Casimir bounds for spins 1/2 and 1 on an edge-capped tetrahedron

Sites 1, 2, 3, 4 have spin s = 1; site 5 has spin s = 1/2. H = Σ J Sᵢ·Sⱼ over 8 bonds:
J = 4 on 1–2, 1–3, 1–4, 2–3, 2–4, 3–4
J = −1 on 1–5, 2–5
Bound E₀, the lowest of its 162 energies, by splitting H into solvable pieces.

Bounds are rounded outwards (lower ones down, upper ones up). Gaps, the slack and its shares come from the printed numbers.

If H is a sum of pieces, E₀ is at least the sum of their lowest eigenvalues. S(A) sums the spins on the sites A, so S(A)² = Σ s(s+1) + 2Σ Sᵢ·Sⱼ. Two such spins of sizes a and b, coupled to c (written a ⊗ b → c), have S(A)·S(B) = [c(c+1) − a(a+1) − b(b+1)]/2. Images are under the 4 symmetries generated by (3 4) and (1 2).

Minimizing each bond, E₀ ≥ −6×4×1×(1 + 1) − 2×(1/2)×1 = −49. That would need S₁·S(2,3,4) = −3×2 = −6, below its minimum −4.

A star is a site with some of its neighbours. A linear program shares the couplings among stars:
  2 S₁·S(2,3,4) ≥ −2×1×(3 + 1) = −8; likewise S₂·S(1,3,4)
  2 S₃·S(1,2,4) ≥ −2×1×(3 + 1) = −8; likewise S₄·S(1,2,3)
  −S₁·S₅ ≥ −1×(1/2) = −0.5; likewise S₂·S₅
Pairs in several pieces get their full J: 2×2 = 4 on 1–2, 1–3, 3–4 (and pairs equivalent by symmetry). So E₀ ≥ −2×8 − 2×8 − 2×0.5 = −33. No weights do better: ⟨Sᵢ·Sⱼ⟩ = −2 on 1–2, 3–4; −1 on 1–3, 1–4, 2–3, 2–4; 0.5 on 1–5, 2–5 obeys all such inequalities at this energy. But it makes S(1,2,3,4)² = 8 + 2×(−2×2 − 4×1) = −8, below its minimum 0.

Adding triangles and tetrahedra:
  2 S(1,2,3,4)² ≥ 0
  −S₁·S₅ ≥ −1×(1/2) = −0.5; likewise S₂·S₅
Subtract the squares' s(s+1) terms, 8×2 = 16. So E₀ ≥ −2×0.5 − 16 = −17. Bicliques such as S(1,2)·S(3,4,5) gain nothing.

Any state's mean energy bounds E₀ from above. A collinear state with 3, 4 down frustrates 1–2, 3–4 and gives −4×4 − 2×0.5 + 2×4 = −9. In a coupled state Sᵢ acts as gᵢS(A) (projection theorem), with g = 1 at first. Joining A to B adds the energy K times the product S(A)·S(B), where K = Σ J gᵢgⱼ over the bonds between them:
  Align S(1,2) to 2: g = 1/2, inner bonds 4×1 = 4.
  Align S(3,4) to 2: g = 1/2, inner bonds 4×1 = 4.
  S(1,2) with S(3,4), 2 ⊗ 2 → 0: product (0 − 6 − 6)/2 = −6, K = 4×4×(1/2)×(1/2) = 4, energy −24.
So E₀ ≤ 2×4 − 24 = −16, with S = 1/2 carried by S₅.

method | certified E₀ | relative gap to −16.31173
8 bonds | ≥ −49.000 | 200%
+ 31 stars | ≥ −33.000 | 102%
+ 6 triangles and tetrahedra | ≥ −17.000 | 4.2%
+ 6 bicliques | ≥ −17.000 | 4.2%
+ mixtures of S(A)², S(B)², S(A)·S(B) (<0.1 s) | ≥ −17.000 | 4.2%
SDP, ⟨O†O⟩ ≥ 0 for O linear in the spins (5 moments, <0.1 s) | ≥ −18.450 | 13%
SDP, O quadratic (22 moments, <0.1 s) | ≥ −16.31257 | 0.0051%
collinear | ≤ −9.000 | 45%
coupled | ≤ −16.000 | 1.9%
diagonalization (blocks ≤ 12, <0.1 s) | −16.31174 to −16.31173 | 0

Uncertified ⟨Sᵢ·Sⱼ⟩, averaged over images, in the ground state (coupled state in brackets): 1.000 (1.000) on 1–2, −1.485 (−1.500) on 1–3, 0.278 (0.000) on 1–5, 1.000 (1.000) on 3–4. The last split's slack, −16.31173 + 17 = 0.68827, divides among its pieces by how far their means in that state (from unrounded correlations) exceed their minima:
piece | mean | minimum | share with images
−S₁·S₅ | −0.278 | −0.5 | 65%
2 S(1,2,3,4)² | 0.243 | 0 | 35%

Diagonalization finds S = 1/2 for the ground state. It puts other total spins, led by 3/2, above −12.806, so at least 3.50573 higher.